Is Seidl's plan optimal for four particles with a Lorentzian repulsion?

On a continuous line, the unit cells from x = 0 to 10 have constant densities ρ = A 0.65, B 0.45, C 0.2, D 0.2, E 0.4, F 0.6, G 0.65, H 0.45, J 0.2, K 0.2. Pairs at distance d repel with w = 6.25/(d² + 6.25). V is the least mean repulsion of any plan, a joint distribution of the 4 positions with density ρ.

Bounds on V are rounded outwards (lower ones down, upper ones up), and percentages come from the printed numbers. Numbers after “at least” are rounded down, and those after “within” up.

With ∫xρ = 18.5 and ∫x²ρ ≈ 116.733, the mean d² of a pair is at most (2/3)(116.733 − 342.25/4) ≈ 20.78, which would need a fixed centre of mass. As w is falling and convex in d², V ≥ 1.387.

The running totals of ρ are 0.65, 1.1, 1.3, 1.5, 1.9, 2.5, 3.15, 3.6, 3.8, 4. Seidl's plan puts particles where they reach t, t + 1, t + 2 and t + 3, for t uniform in (0, 1), moving linearly through
t | positions | repulsion, at the unrounded positions
0 | 0, 1.78, 5.17, 6.77 | 2.236
0.1 | 0.15, 2, 5.33, 6.92 | 2.233
0.15 | 0.23, 2.25, 5.42, 7 | 2.228
0.3 | 0.46, 3, 5.67, 7.33 | 2.207
0.5 | 0.77, 4, 6, 7.78 | 2.252
0.6 | 0.92, 4.25, 6.15, 8 | 2.246
0.65 | 1, 4.38, 6.23, 8.25 | 2.190
0.8 | 1.33, 4.75, 6.46, 9 | 2.067
0.9 | 1.56, 5, 6.62, 9.5 | 2.002
1 | 1.78, 5.17, 6.77, 10 | 1.932
Integrating over t gives V ≤ 2.16598. The plan would be optimal if w were convex in d, but w is concave below d ≈ 1.44. The tangent at d = 2.5 stays under w down to 0, and using it on that stretch makes w convex and gives V ≥ 2.13628. The two differ because neighbours come within 1.59.

A plan on cell centres becomes a continuous one, with the same distances, when all particles slide together across their cells. This one gives V ≤ 2.228:
probability | cells | d | repulsion, rounded
0.1 | ABFG | 1, 5, 6, 4, 5, 1 | 0.862 + 0.200 + 0.148 + 0.281 + 0.200 + 0.862 = 2.553
0.2 | ACFH | 2, 5, 7, 3, 5, 2 | 0.610 + 0.200 + 0.113 + 0.410 + 0.200 + 0.610 = 2.143
0.15 | ADFH | 3, 5, 7, 2, 4, 2 | 0.410 + 0.200 + 0.113 + 0.610 + 0.281 + 0.610 = 2.224
0.05 | ADGG | 3, 6, 6, 3, 3, 0 | 0.410 + 0.148 + 0.148 + 0.410 + 0.410 + 1.000 = 2.526
0.05 | AEFH | 4, 5, 7, 1, 3, 2 | 0.281 + 0.200 + 0.113 + 0.862 + 0.410 + 0.610 = 2.476
0.05 | AEGH | 4, 6, 7, 2, 3, 1 | 0.281 + 0.148 + 0.113 + 0.610 + 0.410 + 0.862 = 2.424
0.05 | AEGJ | 4, 6, 8, 2, 4, 2 | 0.281 + 0.148 + 0.089 + 0.610 + 0.281 + 0.610 = 2.019
0.15 | BEGJ | 3, 5, 7, 2, 4, 2 | 0.410 + 0.200 + 0.113 + 0.610 + 0.281 + 0.610 = 2.224
0.1 | BEGK | 3, 5, 8, 2, 5, 3 | 0.410 + 0.200 + 0.089 + 0.610 + 0.200 + 0.410 = 1.919
0.1 | BFGK | 4, 5, 8, 1, 4, 3 | 0.281 + 0.200 + 0.089 + 0.862 + 0.281 + 0.410 = 2.123

For a lower bound, take any plan and round each coordinate up or down at random, independently and without bias, to a mesh of spacing h. That adds a variance of h²/6 on average, so if w″ ≤ κ the repulsion rises by at most κh²/6 for each pair, or κh² in all. Here w″ peaks at d² = 6.25, and κ = 0.08 suffices. Whatever the plan, each cell's weight goes equally to its ends, giving node occupations m. So for any potential u on the nodes, the rounded plan costs at least the mesh bound, Σmu + min(repulsion − Σu), minimized over all their configurations. For h = 1, with an optimal u rounded:
x = 0, 1, 2, 3, 4, 5, 6, 7, 8, 9, 10: m = 0.325, 0.55, 0.325, 0.2, 0.3, 0.5, 0.625, 0.55, 0.325, 0.2, 0.1; u = 0.224, 0.511, 0.716, 0.726, 0.807, 1.011, 1.082, 0.978, 0.61, 0.305, 0
Rounded down, Σmu is 2.9527 and the minimum is −0.7868, with particles at 1, 5, 7 and 9.

Finer meshes, with upper bounds from sliding plans across cells of side h (the best of which stands for V in gap/V), give
h | nodes | mesh bound | κh², rounded up | V ≥ | V ≤ | gap/V | time
1 | 11 | 2.165 | 0.080 | 2.085 | 2.228 | 6.6% | 0.01 s
1/2 | 21 | 2.162 | 0.020 | 2.142 | 2.185 | 2.0% | 0.01 s
1/4 | 41 | 2.1665 | 0.0050 | 2.1615 | 2.1693 | 0.36% | 0.08 s
1/8 | 81 | 2.16605 | 0.00125 | 2.16480 | 2.16692 | 0.098% | 0.7 s
1/16 | 161 | 2.16594 | 0.00032 | 2.16562 | 2.16625 | 0.029% | 12 s

The best of these bounds are 2.16562 ≤ V ≤ 2.16598, so Seidl's plan is within 0.017%, but not proved optimal. Changing the range in w = s/(d² + s), and taking the better of the mesh h = 1/8 and the bounds from Seidl's plan:
s | V ≥ | V ≤ | Seidl's plan | which is
1 | 0.6237 | 0.6238 | 0.6238 | optimal, as the tangent at d = 1 leaves w unchanged at all its distances
2.25 | 1.1598 | 1.1599 | 1.1599 | optimal, as the tangent at d = 1.5 leaves w unchanged at all its distances
16 | 3.2676 | 3.2688 | 3.2863 | too high by at least 0.53%
56.25 | 4.6149 | 4.6156 | 4.6605 | too high by at least 0.97%